Bounds on the spread of a π₁ hole in phosphinine

Phosphinine, C₅H₅P, is the planar ring P–CH–CH–CH–CH–CH, numbered 1 to 6 in that order. The ring atoms lie on a circle in the yz plane, with z pointing from its centre to P1 and numbers increasing from +z towards +y, and outside bonds are radial. Its bonds, and their symmetric copies, are P1–C2 = 1.74, C2–C3 = 1.40, C3–C4 = 1.40 and C–H = 1.09 Å. Ĥ is the Coulomb Hamiltonian of 6 π electrons (44 more are frozen) in 6 orbitals: π₁² π₂² π₃² of Hartree–Fock (RHF) in cc-pVDZ, and the 3 virtual π combinations closest to the STO-3G space. Its rounded integrals define a finite-basis problem, not the continuum one. Energies are in eV, with totals counted from E(RHF) = −532.973 Eh. The Fock levels are π₁ −13.37 (23% on C4), π₂ −9.74 (27% each on C2 and C6), π₃ −8.65 (39% on P1), π₄ 4.59 (44% on P1), π₅ 6.03 (27% each on C3 and C5) and π₆ 11.28 (26% on C4). Percentages are uncertified weights of orbitals on atoms and, below, of vectors in excitations i → a of the RHF determinant (only the largest are listed).

ψ is the lowest of 95 ¹A₁ states (in C₂v). An electron is suddenly removed from π₁. Bound the probability F(t) that the ion is left less than t above ψ, from k Lanczos steps on the normalized hole state. Their diagonal and off-diagonal elements a_k and b_k are fixed by its first 2k energy moments (ψ comes from an untimed, verified diagonalization). Bounds are rounded outwards. Widths are taken from the printed bounds; other table entries, intermediate steps and diagnostics use unrounded values.

The π₁ spin orbital has occupation 0.9818, and its hole spreads over 108 ²B₁ states with mean a₁ = 13.720, against Koopmans' 13.37. The variance, b₁² = 2.740², is 42% π₂ π₃ → π₅, 22% π₂² → π₄ and 14% π₃² → π₄. By Cantelli, F(10) ≤ 2.740²/(2.740² + 3.720²) ≈ 0.352 and F(22) ≥ 8.280²/(2.740² + 8.280²) ≈ 0.901.

With a₂ = 19.468 and b₂ = 5.563, the orthonormal polynomials at t = 16 are p₁ = 2.280/2.740 = 0.8321 and p₂ = (−3.468×0.8321 − 2.740)/5.563 = −1.0113. So a line at 16 can hold at most 1/(1 + 0.8321² + 1.0113²) ≈ 0.369. It does so when the Lanczos matrix is extended to 3×3 with the diagonal element 16 − 5.563×0.8321/(−1.0113) ≈ 20.6, which gives the rounded weights 0.6081 at 11.9, 0.3683 at 16 and 0.0236 at 25.9. By the Chebyshev–Markov–Stieltjes inequalities, its weight below t, without and with that line, encloses the true one: F(16) is in [0.608, 0.977]. No gap is needed.

The chain goes on with (a, b) = (29.6, 5.9), (35.8, 11.3), …, and 32 steps take 4 ms. The table bounds F(t), and its last row the most that any cell of a fine partition of the energy axis can hold:
t | k = 1 | k = 2 | k = 4 | k = 8 | k = 16 | k = 32
10 | [0, 0.352] | [0, 0.163] | [0, 0.008] | [0, 0.001] | [0, 0.001] | [0, 0.001]
12 | [0, 0.718] | [0, 0.660] | [0, 0.434] | [0, 0.063] | [0, 0.001] | [0, 0.001]
13 | [0, 0.936] | [0.007, 0.914] | [0.525, 0.787] | [0.730, 0.758] | [0.747, 0.749] | [0.748, 0.749]
14 | [0.010, 1] | [0.215, 0.950] | [0.694, 0.796] | [0.745, 0.764] | [0.747, 0.751] | [0.748, 0.749]
15 | [0.179, 1] | [0.457, 0.965] | [0.728, 0.812] | [0.748, 0.777] | [0.758, 0.770] | [0.767, 0.768]
16 | [0.409, 1] | [0.608, 0.977] | [0.741, 0.844] | [0.750, 0.808] | [0.766, 0.772] | [0.767, 0.768]
18 | [0.709, 1] | [0.759, 0.995] | [0.762, 0.993] | [0.777, 0.985] | [0.831, 0.966] | [0.949, 0.953]
22 | [0.901, 1] | [0.908, 1] | [0.975, 0.997] | [0.984, 0.996] | [0.990, 0.994] | [0.992, 0.994]
any one line | ≤ 1 | ≤ 0.91 | ≤ 0.78 | ≤ 0.76 | ≤ 0.75 | ≤ 0.75

Diagonalization (uncertified) finds the main lines 0.75 at 12.26 (72% π₁ hole), 0.019 at 14.57 (65% π₃² → π₄), 0.18 at 17.73 (39% π₂ π₃ → π₅) and 0.037 at 19.51 (33% π₁ π₃ → π₄). By k = 32, at least 25% of the π₁ hole is provably outside its strongest line.

For each hole, the same bounds on F at a window's two ends bound the weight in it:
hole | occupation | a₁ | b₁ | k | heaviest Ritz line | window | weight in it
π₁ | 0.982 | 13.72 | 2.74 | 32 | 0.748 at 12.26 | 10 to 14 | [0.748, 0.749]
π₂ | 0.962 | 10.43 | 2.81 | 32 | 0.933 at 9.72 | 8 to 12 | [0.932, 0.933]
π₃ | 0.958 | 9.32 | 2.54 | 32 | 0.958 at 8.81 | 7 to 11 | [0.957, 0.958]